What does it cost to align the spins of Au⁷⁺?

The gold ion Au⁷⁺ has 72 electrons and a fixed nucleus, with H = Σᵢ(−½∇ᵢ² − 79/rᵢ) + W (continuum, nonrelativistic, atomic units), where W sums 1/rᵢⱼ over 2556 pairs. Bound the lowest energy E(S) at total spin S = 0, 5, 11, 16, 22, 27, 31, 35 and 36, and compare it with the ground state's, E₀.

Bounds, including those on the percentage cost of full polarization, are rounded outwards (lower ones down, upper ones up). Gaps and percentages come from the printed numbers.

The Hartree–Fock determinant [Xe] 4f¹⁴ 5d⁴ ⁵D gives E₀ ≤ −17852. A multiplet of spin S or more has a component with 36 + S electrons up and 36 − S down, which fill levels separately. Without W, shell n holds n² of each at −3120.5/n²:

S | up, by shell | down, by shell | Σ 1/(2n²) | E(S) ≥
0 | 1 + 4 + 9 + 16 + 6 | 1 + 4 + 9 + 16 + 6 | 106/25 | −26462
5 | 1 + 4 + 9 + 16 + 11 | 1 + 4 + 9 + 16 + 1 | 106/25 | −26462
11 | 1 + 4 + 9 + 16 + 17 | 1 + 4 + 9 + 11 | 3347/800 | −26111
16 | 1 + 4 + 9 + 16 + 22 | 1 + 4 + 9 + 6 | 1651/400 | −25760
22 | 1 + 4 + 9 + 16 + 25 + 3 | 1 + 4 + 9 | 97/24 | −25225
27 | 1 + 4 + 9 + 16 + 25 + 8 | 1 + 4 + 4 | 23/6 | −23924
31 | 1 + 4 + 9 + 16 + 25 + 12 | 1 + 4 | 11/3 | −22884
35 | 1 + 4 + 9 + 16 + 25 + 16 | 1 | 29/9 | −20110
36 | 1 + 4 + 9 + 16 + 25 + 17 | 0 | 197/72 | −17077

This already excludes S = 36 for the ground state. Smearing the 72 electrons to Gaussians of width s lowers their repulsion, and their difference from a screening charge (charges q shaped like exp(−r²/a²)) has a positive Coulomb energy. Dropping that square gives Onsager's inequality W ≥ Σᵢu(rᵢ) − D, with u(r) = maxₛ[Σq erf(r/√(a² + s²))/r − 1/(√(2π)s)] and D = ΣΣqq′/√(π(a² + a′²)). That leaves independent electrons, whose lowest levels we add up. In −½∇² − 79/r + u with no condition on the spin, (q, a) = (3.7, 0.027), (14.7, 0.099), (32.3, 0.31), (20.8, 0.78) gives D ≤ 6768.04 and, per electron, the lower bounds 1s² −2718.01, 2s² −462.43, 2p⁶ −446.52, 3s² −113.60, 3p⁶ −105.73, 3d¹⁰ −90.64, 4s² −28.45, 4p⁶ −24.96, 4d¹⁰ −18.42, 4f¹⁴ −9.56, 5s² −8.05, 5p⁶ −6.83, 5d⁴ −4.76, so E₀ ≥ −11408.80 − 6768.04 ≥ −18177.

Refitting the screening for each S, and taking a determinant of that spin, brackets each excitation energy:

S | determinant | E(S) ≤ | E(S) ≥ | E(S) − E₀
0 | [Xe] 4f¹⁴ 5d⁴ | −17852 | −18177 | 0 to 325
5 | [Kr] 4d¹⁰ 4f¹⁴ 5s² 5p³ 5d⁵ 6s 6p | −17845 | −18168 | 0 to 332
11 | [Kr] 4d¹⁰ 4f⁹ 5s 5p³ 5d⁵ 5f⁴ 6s 6p³ | −17804 | −18119 | 0 to 373
16 | [Kr] 4d⁷ 4f⁷ 5s 5p³ 5d⁵ 5f⁷ 6s 6p³ 6d² | −17727 | −18032 | 0 to 450
22 | [Ar] 3d¹⁰ 4s 4p³ 4d⁵ 4f⁷ 5s 5p³ 5d⁵ 5f⁷ 5g³ 6s 6p³ 6d⁵ | −17559 | −17848 | 4 to 618
27 | [Ar] 3d⁵ 4s 4p³ 4d⁵ 4f⁷ 5s 5p³ 5d⁵ 5f⁷ 5g⁸ 6s 6p³ 6d⁵ | −17031 | −17293 | 559 to 1146
31 | [Ne] 3s 3p³ 3d⁵ 4s 4p³ 4d⁵ 4f⁷ 5s 5p³ 5d⁵ 5f⁷ 5g⁹ 6s 6p³ 6d⁵ 6f³ | −16507 | −16744 | 1108 to 1670
35 | 1s² 2s 2p³ 3s 3p³ 3d⁵ 4s 4p³ 4d⁵ 4f⁷ 5s 5p³ 5d⁵ 5f⁷ 5g⁹ 6s 6p³ 6d⁵ 6f⁷ | −14500 | −14684 | 3168 to 3677
36 | 1s 2s 2p³ 3s 3p³ 3d⁵ 4s 4p³ 4d⁵ 4f⁷ 5s 5p³ 5d⁵ 5f⁷ 5g⁹ 6s 6p³ 6d⁵ 6f⁷ 7s | −11692 | −11845 | 6007 to 6485

Here are the certificates for four of these rows. For S = 16, (q, a) = (3.8, 0.027), (15.1, 0.1), (28.1, 0.3), (24.2, 0.96) and D ≤ 6253.69 (the unrounded sum of self-energies near 213, 910, 1050, 243 and cross terms near 625, 400, 108, 1514, 427, 763). For S = 22, (q, a) = (3.5, 0.026), (13.4, 0.093), (24.5, 0.26), (29.5, 0.93) and D ≤ 5959.45 (the unrounded sum of self-energies near 188, 770, 921, 373 and cross terms near 548, 370, 125, 1342, 477, 845). For S = 31, (q, a) = (3, 0.024), (11.2, 0.084), (22.8, 0.3), (33.6, 0.89) and D ≤ 5081.19 (the unrounded sum of self-energies near 150, 596, 691, 506 and cross terms near 434, 256, 128, 925, 475, 920). For S = 36, (q, a) = (3.6, 0.041), (13.5, 0.15), (27.7, 0.43), (26.7, 1.1) and D ≤ 4292.43 (the unrounded sum of self-energies near 126, 485, 712, 259 and cross terms near 353, 260, 98.5, 927, 366, 707). Lower bounds on the filled levels:

subshell | S = 16 | S = 22 | S = 31 | S = 36
1s | 1↑ 1↓ −2725.47 | 1↑ 1↓ −2732.87 | 1↑ 1↓ −2770.93 | 1↑ −2857.11
2s | 1↑ 1↓ −471.59 | 1↑ 1↓ −478.40 | 1↑ 1↓ −511.34 | 1↑ −554.78
2p | 3↑ 3↓ −455.44 | 3↑ 3↓ −462.39 | 3↑ 3↓ −496.65 | 3↑ −546.47
3s | 1↑ 1↓ −123.34 | 1↑ 1↓ −129.25 | 1↑ −150.02 | 1↑ −167.30
3p | 3↑ 3↓ −115.46 | 3↑ 3↓ −121.46 | 3↑ −143.27 | 3↑ −162.41
3d | 5↑ 5↓ −100.40 | 5↑ 5↓ −106.59 | 5↑ −130.99 | 5↑ −152.86
4s | 1↑ 1↓ −36.17 | 1↑ −40.46 | 1↑ −49.08 | 1↑ −56.03
4p | 3↑ 3↓ −32.66 | 3↑ −36.96 | 3↑ −45.83 | 3↑ −53.30
4d | 5↑ 2↓ −26.12 | 5↑ −30.46 | 5↑ −39.95 | 5↑ −47.96
4f | 7↑ −17.47 | 7↑ −21.96 | 7↑ −32.57 | 7↑ −40.23
5s | 1↑ −11.56 | 1↑ −13.39 | 1↑ −16.22 | 1↑ −18.77
5p | 3↑ −10.12 | 3↑ −11.88 | 3↑ −14.69 | 3↑ −17.33
5d | 5↑ −7.57 | 5↑ −9.17 | 5↑ −11.93 | 5↑ −14.57
5f | 7↑ −4.53 | 7↑ −5.87 | 7↑ −8.42 | 7↑ −10.67
5g | empty | 3↑ −2.83 | 9↑ −4.29 | 9↑ −5.89
6s | 1↑ −4.45 | 1↑ −5.02 | 1↑ −5.84 | 1↑ −6.55
6p | 3↑ −3.93 | 3↑ −4.45 | 3↑ −5.22 | 3↑ −5.90
6d | 2↑ −3.07 | 5↑ −3.50 | 5↑ −4.17 | 5↑ −4.71
6f | empty | empty | 2↑ −2.96 | 7↑ −3.20
7s | empty | empty | 1↑ −2.97 | 1↑ −2.96

So E(16) ≥ −11777.49 − 6253.69 ≥ −18032, E(22) ≥ −11887.73 − 5959.45 ≥ −17848, E(31) ≥ −11662.26 − 5081.19 ≥ −16744 and E(36) ≥ −7551.94 − 4292.43 ≥ −11845. As −17848 > −17852, every ground state of Au⁷⁺ has S ≤ 21. S = 16 is not excluded: its determinant is 125 above the best one, but its gap is 305. Between neighbouring rows the bounds prove E(22) < E(27), E(27) < E(31), E(31) < E(35) and E(35) < E(36).

Each gap, split by evaluating the steps in the determinant, against its exchange energy X (uncertified):

S | gap | smearing loss | dropped square | the rest | X | gap/X
0 | 325 | 141 | 180 | 4 | 335 | 0.97
5 | 323 | 140 | 181 | 2 | 334 | 0.97
11 | 315 | 135 | 176 | 4 | 330 | 0.95
16 | 305 | 131 | 171 | 3 | 326 | 0.94
22 | 289 | 123 | 163 | 3 | 325 | 0.89
27 | 262 | 110 | 149 | 3 | 312 | 0.84
31 | 237 | 98 | 136 | 3 | 307 | 0.77
35 | 184 | 74 | 107 | 3 | 284 | 0.65
36 | 153 | 56 | 95 | 2 | 265 | 0.58

From S = 0 to 36 the antiparallel pairs, which no Fermi hole keeps apart, go from 1296 to 0, and the smearing loss from 42% to 21% of X. Full polarization costs between 33.6% and 35.7% of the total binding energy.